The Hartree–Fock weight in H₃SiI, from energy moments

H₃SiI has Si–I in that order along the threefold axis z, and one H in the yz plane. It has Si–H = 1.49 Å, Si–I = 2.47 Å and ∠HSiI = 109°. Ĥ is the Coulomb Hamiltonian of 6 electrons (36 more are frozen) in 8 orbitals: 9a₁² 6e⁴ of Hartree–Fock (RHF) in def2-TZVP (whose core potential replaces a further 28 electrons, not counted in the labels), and the span of their 5 most occupied MP2 natural virtuals. Its rounded integrals define a finite-basis problem, not the continuum one. Energies are in mEh, with totals counted from E(RHF) = −587.385 Eh. The Fock levels are 9a₁ −447, 6e −376, 10a₁ 257, 7e 387 and 8e 468. Percentages are uncertified weights of vectors in excitations i → a of the RHF determinant (only the largest are listed).

ψ is the lowest of 606 ¹A′ states (in Cs), with energy E₀. Bound w = |⟨Φ|ψ⟩|², for the RHF determinant Φ, from its Lanczos coefficients a_k (diagonal) and b_k, which encode its energy moments, and a sharp floor under the second level. Bounds are rounded outwards. Widths are taken from the printed bounds; other table entries, intermediate steps and diagnostics use unrounded values.

As exceptions, (V/D)², the share of the variance and the share of the slack come from the printed numbers.

The second ¹A′ level (95% 6e → 10a₁), rounded down, is β = 312. A verified Cholesky factorization of Ĥ − β plus a rank-one term proves that only ψ lies below it (this step needs the whole matrix, and is not timed below). So w is Φ's whole weight below 312. These are the heaviest excitations in ψ, each with the norm V and mean energy D of its part of ĤΦ, and the first-order weight (V/D)² (all uncertified):
excitation | coupling V | energy D | (V/D)² | weight in ψ
6e² → 8e² | 160 | 1332 | 0.014 | 0.011
9a₁ 6e → 10a₁ 7e | 140 | 1142 | 0.015 | 0.0092
6e² → 7e² | 113 | 1131 | 0.010 | 0.0072
9a₁ 6e → 7e 8e | 129 | 1273 | 0.010 | 0.0071
9a₁² → 10a₁² | 82 | 902 | 0.0083 | 0.0053

Their V² make up 88% of the variance, b₁² = 304.44². With a₁ = 0, Cantelli's inequality gives w ≥ 312²/(312² + 304.44²) ≈ 0.512. Next, a₂ = 1375.91, so the Ritz values are 687.955 ∓ √(687.955² + 304.44²) = −64.35 and 1440.26. As E₀ is below the first, averaging (Ĥ − 1440.26)² in Φ gives w ≤ (304.44² + 1440.26²)/1504.61² ≈ 0.958 (Gauss). For the other side, the pivots of the Lanczos matrix minus β start from d₁ = −312, with d₂ = 1375.91 − 312 + 304.44²/312 = 1361.0. Closing the chain with a* = β + b₂²/d₂ = 312 + 377.39²/1361.0 = 416.6 makes β an eigenvalue, with the levels −79.3, 312 and 1559.9 (Gauss–Radau) and the lowest eigenvector (1, −0.2606, 0.1983). No spectrum with these moments has less weight below β (Chebyshev–Markov–Stieltjes), so w ≥ 1/(1 + 0.2606² + 0.1983²) ≈ 0.903.

Repeating this for 7 steps (2 ms to find a_k and b_k), the lowest levels also enclose E₀ (Lehmann, Ritz). The last column uses the uncertified w = 0.95123:
k | a_k | b_k | d_k | a* | E₀ ≥ | E₀ ≤ | w ≥ | w ≤ | width/(1 − w)
1 | 0 | 304 | −312 | 15 | −297.1 | 0 | 0.512 | 1 | 10
2 | 1376 | 377 | 1361 | 417 | −79.4 | −64.3 | 0.903 | 0.958 | 1.1
3 | 2277 | 618 | 1860 | 517 | −68.2 | −67.0 | 0.9475 | 0.9526 | 0.10
4 | 1551 | 856 | 1033 | 1021 | −67.65 | −67.37 | 0.9500 | 0.9517 | 0.035
5 | 2629 | 818 | 1607 | 728 | −67.490 | −67.444 | 0.95105 | 0.95138 | 0.0068
6 | 1661 | 930 | 933 | 1240 | −67.474 | −67.459 | 0.95117 | 0.95130 | 0.0027
7 | 2113 | 773 | 873 | 996 | −67.4691 | −67.4657 | 0.951214 | 0.951249 | 0.00072

At k = 3, 73% of the slack is in the lower bound, whose spectrum puts 0.0072 at 312. The true second level has no weight, and the heaviest excited levels have 0.0032 at 1209 (25% 9a₁ 6e → 7e 8e), 0.0066 at 1236 (27% 9a₁ 6e → 10a₁ 7e) and 0.026 at 1409 (42% 6e² → 8e²), uncertified. Lowering β to 122 or 8 would leave w ≥ 0.936 or 0.875. Knowing E₀ = −67.47 would give Eckart's w ≥ 312/379.47 ≈ 0.822, and Gordon's w ≤ 1/(1 + (67.47/304.44)²) ≈ 0.954, and then [0.9454, 0.9517] at k = 2, [0.95067, 0.95132] at k = 3 and [0.95110, 0.95127] at k = 4.

Varying Si–I, with new orbitals each time:
Si–I | b₁ | a₂ | b₂ | β | w ≥ (Cantelli) | w at k = 2 | w later | heaviest excitation
2.10 Å | 284 | 1428 | 347 | 416 | 0.682 | [0.937, 0.965] | [0.9598, 0.9618] at k = 3 | 0.86% 6e² → 8e²
2.47 Å | 304 | 1376 | 377 | 312 | 0.512 | [0.903, 0.958] | [0.9500, 0.9517] at k = 4 | 1.1% 6e² → 8e²
2.90 Å | 299 | 1299 | 399 | 193 | 0.293 | [0.837, 0.955] | [0.9421, 0.9436] at k = 5 | 1.3% 9a₁² → 10a₁²
3.30 Å | 288 | 1245 | 427 | 95 | 0.098 | [0.684, 0.954] | [0.9282, 0.9311] at k = 6 | 2.9% 9a₁² → 10a₁²
4.00 Å | 275 | 1211 | 465 | −16 | none | [0.129, 0.956] | [0.8578, 0.8623] at k = 10 | 9.0% 9a₁² → 10a₁²

So w falls at each step from 2.10 Å to 4.00 Å.